A parabolic quantum dot with Dresselhaus coupling in a magnetic field

An electron in the continuum plane has H = ½π² + 18r² + 0.75(σ_xπ_x − σ_yπ_y), with π = p + 1.75(−y, x) for a field B = 3.5, Pauli matrices σ and ħ = m = e = 1. Enclose E, the second level with J = L_z − σ_z/2 = −5/2.

Bounds, including intermediate ones, are rounded outwards (lower ones down, upper ones up). Relative gaps and percentages come from the printed numbers.

The Fock–Darwin frequencies are Ω = √(36 + 3.0625) = 6.25 and Ω ± B/2 = 8 and 4.5. With n₊ and n₋ circular quanta, L_z = n₊ − n₋ and the energy is 6.25 + 8n₊ + 4.5n₋. The coupling raises n₊ while turning ↓ to ↑, with the squared element (0.75·8)²(n₊ + 1)/6.25 = 5.76(n₊ + 1), and raises n₋ while turning ↑ to ↓, with 1.8225(n₋ + 1). The sector is a chain with energies aᵢ and bonds bᵢ from i to i + 1:
i | n₊, n₋, spin | aᵢ | bᵢ²
0 | 0, 2, ↑ | 15.25 | 5.4675
1 | 0, 3, ↓ | 19.75 | 5.76
2 | 1, 3, ↑ | 27.75 | 7.29
3 | 1, 4, ↓ | 32.25 | 11.52
4 | 2, 4, ↑ | 40.25 | 9.1125
5 | 2, 5, ↓ | 44.75 | 17.28
6 | 3, 5, ↑ | 52.75 | 10.935
7 | 3, 6, ↓ | 57.25 | 23.04

Cutting the chain gives upper bounds. For lower bounds, Cauchy–Schwarz trades each bond b of the tail for shifts −w and −b²/w of its two sites. If the tail then stays above ε, there are at most as many levels below ε as negative pivots dᵢ = aᵢ − ε − bᵢ²/dᵢ₊₁.

Keep 3 sites, with w alternating between 0.63 and 0.59 from b₂ on. Site 3 becomes 32.25 − 0.59 − 7.29/0.63 ≥ 20.088, and site 4 becomes 40.25 − 0.63 − 11.52/0.59 ≥ 20.094. Every two sites these rise by 9.6 and 2.7. At ε = 20.068:
  d₂ = 7.682 − 0.63 ≈ 7.052
  d₁ = −0.318 − 5.76/7.052 ≈ −1.1347896
  d₀ = −4.818 + 5.4675/1.1347896 ≈ 0.000074
With one negative pivot, E ≥ 20.068. The plain cut at ε = 20.119 has
  d₂ = 7.631
  d₁ = −0.369 − 5.76/7.631 ≈ −1.12382
  d₀ = −4.869 + 5.4675/1.12382 ≈ −0.0039
With two negative pivots, E ≤ 20.119.

Keep 6 sites, with w alternating between 0.54 and 0.3 from b₅ on. Site 6 becomes 52.75 − 0.3 − 17.28/0.54 ≥ 20.4500000, and site 7 becomes 57.25 − 0.54 − 10.935/0.3 ≥ 20.2600000. Every two sites these rise by 1.8 and 6.4. At ε = 20.0681466:
  d₅ = 24.6818534 − 0.54 ≈ 24.14185
  d₄ = 20.1818534 − 9.1125/24.14185 ≈ 19.804397
  d₃ = 12.1818534 − 11.52/19.804397 ≈ 11.6001644
  d₂ = 7.6818534 − 7.29/11.6001644 ≈ 7.05341403
  d₁ = −0.3181466 − 5.76/7.05341403 ≈ −1.134772418
  d₀ = −4.8181466 + 5.4675/1.134772418 ≈ 0.00000012
With one negative pivot, E ≥ 20.0681466. The plain cut at ε = 20.0681478 has
  d₅ = 24.6818522
  d₄ = 20.1818522 − 9.1125/24.68185 ≈ 19.8126538
  d₃ = 12.1818522 − 11.52/19.8126538 ≈ 11.60040561
  d₂ = 7.6818522 − 7.29/11.60040561 ≈ 7.053425898
  d₁ = −0.3181478 − 5.76/7.053425898 ≈ −1.134772244
  d₀ = −4.8181478 + 5.4675/1.134772244 ≈ −0.00000034
With two negative pivots, E ≤ 20.0681478.

In exact arithmetic, with gaps relative to the oscillator energy 6.25:
sites | first w | lower | upper | relative gap | seconds
2 | 0.82 | 20.06 | 20.75 | 0.11 | 0.04
3 | 0.63 | 20.068 | 20.119 | 0.0082 | 0.04
4 | 0.59 | 20.0681 | 20.0707 | 4.2e-4 | 0.04
5 | 0.38 | 20.068146 | 20.068197 | 8.2e-6 | 0.04
6 | 0.54 | 20.0681466 | 20.0681478 | 1.9e-7 | 0.05
8 | 0.52 | 20.06814663402 | 20.06814663418 | 2.6e-11 | 0.04

The eigenstate's weights on sites 0 to 5 are about 0.1734, 0.7365, 0.0853, 0.0046, 1.4e-4 and 2.1e-6 (uncertified). They give ⟨σ_z⟩ ≈ −0.482. Second-order perturbation theory from site 1 gives 19.75 + 5.4675/4.5 − 5.76/8 ≈ 20.245, which is above the best upper bound by 2.8% of 6.25.

The lowest level at six values of J:
J | without the coupling | lower | upper
3/2 | 14.25 | 12.98715 | 12.98716
1/2 | 6.25 | 5.57480 | 5.57481
−1/2 | 6.25 | 5.84093 | 5.84094
−3/2 | 10.75 | 9.99257 | 9.99258
−5/2 | 15.25 | 14.18384 | 14.18385
−7/2 | 19.75 | 18.40361 | 18.40362
Of these, J = 1/2 is the lowest. Any other J has n₊ ≥ 2 or n₋ ≥ 4, so its quanta carry at least 16. Completing squares with a share 0.2 of that energy absorbs the coupling, and leaves at least 6.25 + 0.8·16 + min(−0.72/0.2, −0.405/0.2) ≥ 15.450, so J = 1/2 is the ground state.